When does the finite-range well (1 − r⁶)² first bind in the d wave? Pointwise and averaged bounds

Take H = −∇² − g v(r) (ħ = 1, mass ½) in the continuum in three dimensions, with v(r) = (1 − r⁶)² for r < 1 and v = 0 beyond. Bound states with ℓ = 2 appear at g = g₁, g₂, …. Write the radial function at zero energy as r²f, and bound g₁ by iterating from f₀ = 1 − 5r/6. Compare the start 1 − 5r²/7, and the case of ℓ = 3.

Bounds are rounded outwards (lower ones down, upper ones up), and Temple's parameter ρ is rounded down. Errors and gaps come from the printed numbers.

Let h = Gf be the bounded solution of −h″ − 6h′/r = v f on r ≤ 1 with h′(1) = −5h(1), which joins on to the radial function 1/r³ outside. G has a positive kernel and eigenvalues 1/gⱼ, so g₁ lies between the extremes of f/Gf for any positive f (Collatz–Wielandt). Put fₙ₊₁ = Gfₙ.

v f₀ = 1 − 5r/6 − 2r⁶ + 5r⁷/3 + r¹² − 5r¹³/6
f₁ = 131/3780 − r²/14 + 5r³/144 + r⁸/52 − 5r⁹/378 − r¹⁴/266 + r¹⁵/360
f₀/f₁ has an interior minimum just above 25.7 at r ≈ 0.29, and has its maximum (1/6)/(411/138320) = 69160/1233 ≈ 56.091 at r = 1. Then f₂, f₃ and f₄ are found in the same way, but not written out.

G is symmetric, so aᵢ₊ⱼ = ∫₀¹ r⁶ v fᵢ fⱼ dr depends only on i + j, and each aₖ/aₖ₊₁ is a Rayleigh quotient above g₁.
a₀ = 1/7 − 5/24 + 25/324 − 2/13 + 5/21 − 5/54 + 1/19 − 1/12 + 25/756 = 6395/1120392 ≈ 0.005707824
a₁ ≈ 0.00016200454, a₀/a₁ ≈ 35.23249
a₂ ≈ 4.7580098×10⁻⁶, a₁/a₂ ≈ 34.04880
a₃ ≈ 1.4112457×10⁻⁷, a₂/a₃ ≈ 33.71496
a₄ ≈ 4.1993323×10⁻⁹, a₃/a₄ ≈ 33.60643

Temple's inequality needs a number ρ ≤ g₂. Here Tr G = ∫₀¹ r v dr/5 = 9/140 ≈ 0.064286, so g₁ ≤ a₁/a₂ ≤ 34.05 gives g₂ ≥ 1/(9/140 − 1/34.05) ≥ 28.6, which is no use, being below g₁. Likewise Tr G² = 81/76076 ≈ 0.0010647 gives g₂ ≥ 70.3. With ρ = 70.3, g₁ ≥ (ρaₖ₊₁ − aₖ)/(ρaₖ₊₂ − aₖ₊₁) if the numerator is positive, and k = 0 gives about 0.00568110/0.000172484. The row for fₙ gives the extremes of fₙ₋₁/fₙ, and then Temple's lower and Rayleigh's upper bound from the unrounded moments up to a₂ₙ, each pair with its relative gap.

iterate | least ratio | greatest | gap/g₁ | Temple | Rayleigh | gap/g₁
f₁ | 25.7 | 56.1 | 91% | 32.93 | 34.05 | 3.3%
f₂ | 29.1 | 37.1 | 24% | 33.507 | 33.607 | 0.30%
f₃ | 31.4 | 34.55 | 9.4% | 33.5434 | 33.5557 | 0.037%
f₄ | 32.66 | 33.88 | 3.6% | 33.54749 | 33.54909 | 0.0048%

A validated node count gives 33.548083 < g₁ < 33.548084, and g₂ ≈ 91.79. Measured from the middle of that interval, the last step divided the least ratio's error by 2.4 and Rayleigh's by 7.6. Knowing g₂ ≥ 91.7 would raise Temple's bound at f₂ to 33.5436, and cut its error from 0.12% to 0.013%.

Starting instead from f₀ = 1 − 5r²/7:
v f₀ = 1 − 5r²/7 − 2r⁶ + 10r⁸/7 + r¹² − 5r¹⁴/7
f₁ = 27/560 − r²/14 + 5r⁴/252 + r⁸/52 − r¹⁰/105 − r¹⁴/266 + 5r¹⁶/2352
f₀/f₁ has its minimum 1/(27/560) = 560/27 ≈ 20.741 at r = 0, and has its maximum (2/7)/(512/108927) = 15561/256 ≈ 60.785 at r = 1. Then f₂ is found in the same way, but not written out.
a₀ = 1/7 − 10/63 + 25/539 − 2/13 + 4/21 − 50/833 + 1/19 − 10/147 + 25/1127 = 6513184/468495027 ≈ 0.01390235
a₁ ≈ 0.0003849956, a₀/a₁ ≈ 36.11042
a₂ ≈ 0.00001121719, a₁/a₂ ≈ 34.32193
So a₁/a₂ gives g₁ ≤ 34.33, an error of 2.3% instead of 1.5%, and f₁/f₂ lies between 27.3 and 37.9, a gap of 32% instead of 24%.

For ℓ = 3, the radial function is r³f, −h″ − 8h′/r = v f with h′(1) = −7h(1), and aᵢ₊ⱼ = ∫₀¹ r⁸ v fᵢ fⱼ dr. From f₀ = 1 − 7r/8:
v f₀ = 1 − 7r/8 − 2r⁶ + 7r⁷/4 + r¹² − 7r¹³/8
f₁ = 209/8820 − r²/18 + 7r³/240 + r⁸/60 − 7r⁹/576 − r¹⁴/294 + 7r¹⁵/2640
f₀/f₁ has an interior minimum just above 37.7 at r ≈ 0.26, and has its maximum (1/8)/(1663/1552320) = 194040/1663 ≈ 116.68 at r = 1. Then f₂ is found in the same way, but not written out.
a₀ = 1/9 − 7/40 + 49/704 − 2/15 + 7/32 − 49/544 + 1/21 − 7/88 + 49/1472 = 104837/43354080 ≈ 0.002418158
a₁ ≈ 0.0000389665602, a₀/a₁ ≈ 62.05725
a₂ ≈ 6.68200021×10⁻⁷, a₁/a₂ ≈ 58.31571
a₃ ≈ 1.17012615×10⁻⁸, a₂/a₃ ≈ 57.10496
a₄ ≈ 2.06564483×10⁻¹⁰, a₃/a₄ ≈ 56.64702
Tr G² = 1091/2641100 ≈ 0.00041309 and g₁ ≤ a₁/a₂ ≤ 58.32 allow ρ = 91.6. Temple's quotient at f₂ is about (4.03636×10⁻⁷)/(7.22005×10⁻⁹), so the moments give 55.90 ≤ g₁ ≤ 56.65, while f₁/f₂ lies between 44.3 and 67.0. These gaps are 1.3% and 40% of the node count's g₁ ≈ 56.32.